A rational local energy for a linear-plus-quadratic potential in three dimensions

(a) A particle in three dimensions has H = −∇² + V with V = r² + r/2 (ħ²/2m = 1). E₀ is its lowest energy. Bound E₀ by Barta's inequality, with a polynomial factor in the positive function, and by a trial state.
(b) E₀ is its lowest energy with angular momentum ℓ = 1. The rest is as in (a).
(c) E₀ is its lowest energy with angular momentum ℓ = 3. The rest is as in (a).

Bounds are rounded outwards (lower ones down, upper ones up). Gaps and percentages come from the rounded numbers as printed.

(a) The ground state has no node, so work among radial states. Here ∇²ψ = ψ″ + 2ψ′/r, with weight r².

If ψ > 0 and U = Hψ/ψ, the energy of any gψ is ∫ψ²(g′² + Ug²) with the same weight, so E₀ ≥ inf U.

Take ψ = φ = e^(−r). Then
  ψ′/φ = −1
  ∇²ψ/φ = 1 − 2/r
  U = r² + r/2 − 1 + 2/r
  r(U − 39/16) = r³ + r²/2 − 55r/16 + 2 = r(r − 3/4)² + 2(r − 1)² ≥ 0
so E₀ ≥ 39/16 = 2.4375.

Take ψ = (1 + 3r/2)φ with φ = e^(−3r/2). Then
  ψ′/φ = −9r/4
  ∇²ψ/φ = 27r/8 − 27/4
  U = (3r³/2 + 7r²/4 − 23r/8 + 27/4)/(1 + 3r/2)
  (3r + 2)(U − 17/6) = 3r³ + 7r²/2 − 57r/4 + 47/6 = 3r(r − 1)² + (19/2)(r − 69/76)² + 5/1824 ≥ 0
so E₀ ≥ 17/6 > 2.8333.

Take ψ = (1 + 8r/5 + 3r²)φ with φ = e^(−12r/5). Then
  ψ′/φ = −36r²/5 + 54r/25 − 4/5
  ∇²ψ/φ = 432r²/25 − 4248r/125 + 42/5 − 8/(5r)
  U = (3r⁴ + 31r³/10 − 387r²/25 + 8621r/250 − 42/5 + 8/(5r))/(1 + 8r/5 + 3r²)
  r(15r² + 8r + 5)(U − 16/5) = 15r⁵ + 31r⁴/2 − 627r³/5 + 7341r²/50 − 58r + 8 = (r − 1/3)²[15r(r − 1)² + (111/2)(r − 1876/1665)² + 3769/24975] + 293r/225 + 313/2025 ≥ 0
so E₀ ≥ 16/5 = 3.2.

Upper bound. The mean energy of any trial state is at least E₀. The state ψ = e^(−a²r²/2) has ⟨rⁿ⁺²⟩/⟨rⁿ⟩ = (n + 3)/(2a²) and ⟨r⟩ = 2/(√π·a), and kinetic energy 3a²/2. So ⟨H⟩ = 3a²/2 + 3/(2a²) + 1/(√π·a), which has a minimum near a = 1.05, and a = 17/16 gives E₀ ≤ 867/512 + 384/289 + 16/(17√π) < 3.5531.

So 3.2000 ≤ E₀ ≤ 3.5531, a gap of 9.9% of the zero-point energy. Numerically (uncertified) E₀ ≈ 3.55118. On the same scale the lower bounds 2.4375, 2.8333 and 3.2000 miss it by 31%, 20% and 9.9%, and the upper by 0.054%.

(b) Writing ψ = rYf(r), with Y a spherical harmonic, makes f a radial function in 5 dimensions, with ∇²f = f″ + 4f′/r and weight r⁴.

If f > 0 and U = Hf/f, the energy of any gf is ∫f²(g′² + Ug²) with the same weight, so E₀ ≥ inf U.

Take f = φ = e^(−3r/2). Then
  f′/φ = −3/2
  ∇²f/φ = 9/4 − 6/r
  U = r² + r/2 − 9/4 + 6/r
  r(U − 37/8) = r³ + r²/2 − 55r/8 + 6 = r(r − 3/2)² + (7/2)(r − 73/56)² + 47/896 ≥ 0
so E₀ ≥ 37/8 = 4.625.

Take f = (1 − r/2 + 15r²/4)φ with φ = e^(−11r/4). It is positive, as 15r²/4 − r/2 + 1 = (1/16)(r − 4)² + 59r²/16. Then
  f′/φ = −165r²/16 + 71r/8 − 13/4
  ∇²f/φ = 1815r²/64 − 2761r/32 + 853/16 − 13/r
  U = (15r⁴/4 + 11r³/8 − 1767r²/64 + 2777r/32 − 853/16 + 13/r)/(1 − r/2 + 15r²/4)
  r(15r² − 2r + 4)(U − 43/8) = 15r⁵ + 11r⁴/2 − 3057r³/16 + 2863r²/8 − 939r/4 + 52 = (r − 7/12)²[(r − 3/2)²(15r + 271/4) + r²/4 + r/6 + 1/18] + 673r/864 + 2281/20736 ≥ 0
so E₀ ≥ 43/8 = 5.375.

Upper bound. The state f = e^(−a²r²/2) has ⟨rⁿ⁺²⟩/⟨rⁿ⟩ = (n + 5)/(2a²) and ⟨r⟩ = 8/(3√π·a), and kinetic energy 5a²/2. So ⟨H⟩ = 5a²/2 + 5/(2a²) + 4/(3√π·a), which has a minimum near a = 1.04, and a = 21/20 gives E₀ ≤ 441/160 + 1000/441 + 80/(63√π) < 5.7403.

So 5.3750 ≤ E₀ ≤ 5.7403, a gap of 6.4% of the height above the bottom of the well. Numerically (uncertified) E₀ ≈ 5.73836. On the same scale the lower bounds 4.6250 and 5.3750 miss it by 19% and 6.3%, and the upper by 0.034%.

(c) Writing ψ = r³Yf(r), with Y a spherical harmonic, makes f a radial function in 9 dimensions, with ∇²f = f″ + 8f′/r and weight r⁸.

Take f = φ = e^(−2r). Then
  f′/φ = −2
  ∇²f/φ = 4 − 16/r
  U = r² + r/2 − 4 + 16/r
  r(U − 143/16) = r³ + r²/2 − 207r/16 + 16 = r(r − 7/4)² + 4(r − 2)² ≥ 0
so E₀ ≥ 143/16 = 8.9375.

Take f = (1 − 7r/4 + 3r²/2)φ with φ = e^(−13r/4). It is positive, as 3r²/2 − 7r/4 + 1 = (3/2)(r − 7/12)² + 47/96. Then
  f′/φ = −39r²/8 + 139r/16 − 5
  ∇²f/φ = 507r²/32 − 4927r/64 + 1511/16 − 40/r
  U = (3r⁴/2 − r³ − 503r²/32 + 4959r/64 − 1511/16 + 40/r)/(1 − 7r/4 + 3r²/2)
  r(6r² − 7r + 4)(U − 153/16) = 6r⁵ − 4r⁴ − 481r³/4 + 3015r²/8 − 416r + 160 = (r − 2)²[6r(r − 1)² + 32(r − 281/256)² + 2703/2048] + r/2 + 1/2 ≥ 0
so E₀ ≥ 153/16 = 9.5625.

Upper bound. The state f = e^(−a²r²/2) has ⟨rⁿ⁺²⟩/⟨rⁿ⟩ = (n + 9)/(2a²) and ⟨r⟩ = 128/(35√π·a), and kinetic energy 9a²/2. So ⟨H⟩ = 9a²/2 + 9/(2a²) + 64/(35√π·a), which has a minimum near a = 1.03, and a = 26/25 gives E₀ ≤ 3042/625 + 5625/1352 + 160/(91√π) < 10.0197.

So 9.5625 ≤ E₀ ≤ 10.0197, a gap of 4.6% of the height above the bottom of the well. Numerically (uncertified) E₀ ≈ 10.01712. On the same scale the lower bounds 8.9375 and 9.5625 miss it by 11% and 4.5%, and the upper by 0.026%.